Beyond T2 with three-electron density matrices: butalene (C₆H₄), (6e, 6o)

The model geometry is planar D2h, with these bond lengths in Å: C1–C2, C5–C6 1.43; C1–C4, C2–C3, C3–C6, C4–C5 1.39; C3–C4 1.59; C1–H1, C2–H2, C5–H3, C6–H4 1.08. Angle: H2–C2–C3 132°. H is the Coulomb Hamiltonian of 6 electrons in the 6 natural orbitals of a ¹Ag CASSCF/cc-pVDZ solution, with 17 inner orbitals (6 ag, 3 b₃g, 4 b₁u, 4 b₂u) kept full. This finite model is defined by its integrals in double precision, and its lower bounds say nothing about the continuum.

Orbitals (D2h labels; main atomic weights):
1 (b₃u): π(C–C); C1/C2/C5/C6 2p 55%, C3/C4 2p 45%
2 (b₁g): π(C1–C2, C5–C6); C1/C2/C5/C6 2p 99%
3 (b₂g): mixed π; C3/C4 2p 54%, C1/C2/C5/C6 2p 45%
4 (au): π*(C1–C2, C5–C6); C1/C2/C5/C6 2p 99%
5 (b₃u): mixed π; C3/C4 2p 54%, C1/C2/C5/C6 2p 45%
6 (b₂g): π*(C–C); C1/C2/C5/C6 2p 54%, C3/C4 2p 46%

The determinant Φ with occupations |222000⟩ lies at −229.3005 hartree. E is H's lowest singlet eigenvalue, in millihartree (mEh) from there, and −E will be called the correlation energy. How much of the gap that the two-electron conditions leave do the four three-electron conditions close, and which of them matter?

Energy bounds are rounded outwards (lower ones down, upper ones up). The gaps and percentages that follow come from the printed numbers, except the last sentence's shares, which are rounded to add up to 100%.

⟨H⟩ is linear in the one- and two-electron density matrices (the moments), so its minimum under conditions that every state obeys is a lower bound, here certified in interval arithmetic. The minimizing moments are called the optimum. With annihilators a, occupations n = a†a and their total N, ⟨B†B⟩ ≥ 0 for any linear combination B of monomials aa (D), a†a† (Q) or a†a (G). For aaa (T1) or a†aa (T2), the three-electron terms cancel in ⟨B†B + BB†⟩ ≥ 0. The moments are spin-invariant, and obey the sum rules ⟨X(N − 6)⟩ = ⟨XS_z⟩ = 0 for X = 1 or a†a.

Full CI (52 ¹Ag functions) gives a state Ψ with the leading weights |222000⟩ 0.858, |211110⟩ 0.050, |202200⟩ 0.024, |220020⟩ 0.019, |121011⟩ 0.017, |112101⟩ 0.010. Ψ proves E ≤ −84.4634 and is numerically exact, so a lower bound's gap to that is its own slack. With two-electron moments alone:
conditions | E ≥ | gap | gap over −E | seconds
DQG | −98.11 | 13.6466 | 16% | 0.1
DQG+T1 | −88.06 | 3.5966 | 4.3% | 0.2
DQG+T1+T2 | −85.073 | 0.6096 | 0.72% | 0.4

T1 and T2 each ask only that a sum of two squares be positive. With three-electron moments as further unknowns, each square can be held positive alone: ⟨B†B⟩ ≥ 0 for B of type aaa (D3) and a†a†a† (Q3), which add up to T1, and a†aa (E3) and a†a†a (F3), which add up to T2. The sum rules, now also with X = a†a†aa, tie the 20 electron triples to the 15 pairs. The unknowns grow from 117 to 827, and the new conditions are matrices of these sizes, by spatial symmetry.
operators | b₁g | b₂g | au | b₃u
D3, Q3, spin 1/2 | 17 | 18 | 17 | 18
D3, Q3, spin 3/2 | 6 | 4 | 6 | 4
E3, F3, spin 1/2 | 52 | 56 | 52 | 56
E3, F3, spin 3/2 | 23 | 22 | 23 | 22

Each line below adds some of them to DQG+T1+T2. An eigenvalue is the least value of a condition's mean square over B with coefficients of norm 1, and the last column has those below −10⁻⁵ of the conditions left out, at the optimum found. That optimum is uncertified. Its three-electron moments do not enter ⟨H⟩ and need not be unique, so one violated inequality can sometimes be mended at no cost, even where the whole condition cannot.
added | E ≥ | gap over −E | share of the DQG+T1+T2 gap closed | seconds | eigenvalues
D3 and Q3 | −85.053 | 0.70% | 3.3% | 1.6 | E3 −0.0021, F3 −0.0022
E3 | −84.5695 | 0.13% | 83% | 1.8 | D3 −0.00004, Q3 −0.00019, F3 −0.00039
F3 | −84.5646 | 0.12% | 83% | 1.3 | D3 −0.00017, Q3 −0.00003, E3 −0.00029
E3 and F3 | −84.4910 | 0.033% | 95% | 1.6 | D3 −0.00001, Q3 −0.00001
all four | −84.4892 | 0.031% | 96% | 1.7 | –

With D3 and Q3, the optimum violates F3, for example on orbitals 1 [π(C–C)], 2 [π(C1–C2, C5–C6)], 3 [mixed π], 4 [π*(C1–C2, C5–C6)] and 6 [π*(C–C)]. Take B₁ = a†₃↑a†₆↑a₁↓, B₂ = a†₂↑a†₄↑a₃↓ and B₃ = a†₁↑a†₃↑a₆↓.
rounded mean of | Ψ | optimum
B₁†B₁ = n₁↓(1−n₃↑)(1−n₆↑) = n₁↓ − n₁↓n₃↑ − n₁↓n₆↑ + n₁↓n₃↑n₆↑ | 0.05271 | 0.05311
B₂†B₂ = (1−n₂↑)n₃↓(1−n₄↑) | 0.00613 | 0.00634
B₃†B₃ = (1−n₁↑)(1−n₃↑)n₆↓ | 0.00088 | 0.00066
B₁†B₂ = a†₁↓a₆↑a₃↑a†₂↑a†₄↑a₃↓ = −a†₁↓a†₂↑a†₄↑a₆↑a₃↓a₃↑ | 0.00433 | 0.00483
B₁†B₃ = (1−n₃↑)a†₁↑a†₁↓a₆↓a₆↑ | −0.00474 | −0.00518
B₂†B₃ = a†₃↓a₄↑a₂↑a†₁↑a†₃↑a₆↓ = a†₁↑a†₃↑a†₃↓a₆↓a₄↑a₂↑ | 0.00076 | 0.00121
For B = B₁ − 2B₂ + 6B₃, the last column gives ⟨B†B⟩ = 0.05311 + 4×0.00634 + 36×0.00066 − 4×0.00483 − 12×0.00518 − 24×0.00121 = −0.00829, against 0.01647 in Ψ. T2 lets this pass, because the optimum's ⟨BB†⟩ is about 32, which makes up for it. Imposing this 3×3 block alone gains next to nothing.

The optima can be compared with Ψ. In this selection, n with no arrow counts both spins, and S is an orbital's spin.
rounded mean of | Ψ | all four | DQG+T1+T2 | DQG
n₁ | 1.959 | 1.959 | 1.958 | 1.947
n₂ | 1.876 | 1.876 | 1.874 | 1.870
n₃ | 1.868 | 1.868 | 1.867 | 1.861
n₄ | 0.131 | 0.131 | 0.133 | 0.141
n₅ | 0.125 | 0.126 | 0.127 | 0.130
n₆ | 0.040 | 0.040 | 0.041 | 0.052
a†₄↑a†₄↓a₂↓a₂↑ | −0.156 | −0.156 | −0.156 | −0.144
a†₅↑a†₅↓a₃↓a₃↑ | −0.140 | −0.140 | −0.138 | −0.097
a†₄↑a†₄↓a₃↓a₃↑ | −0.072 | −0.072 | −0.073 | −0.111
S₂·S₅ | −0.030 | −0.030 | −0.030 | −0.040
S₃·S₄ | −0.029 | −0.029 | −0.030 | −0.041

So −84.4892 ≤ E ≤ −84.4634. The three-electron conditions divide the gap by about 0.6096/0.0258 = 24, for 4.3 times the run time. What is left is the sum of the certificate's squares in Ψ. In the one found, before rounding, E3 holds 47%, F3 holds 47%, Q3 holds 3% and D3 holds 3%.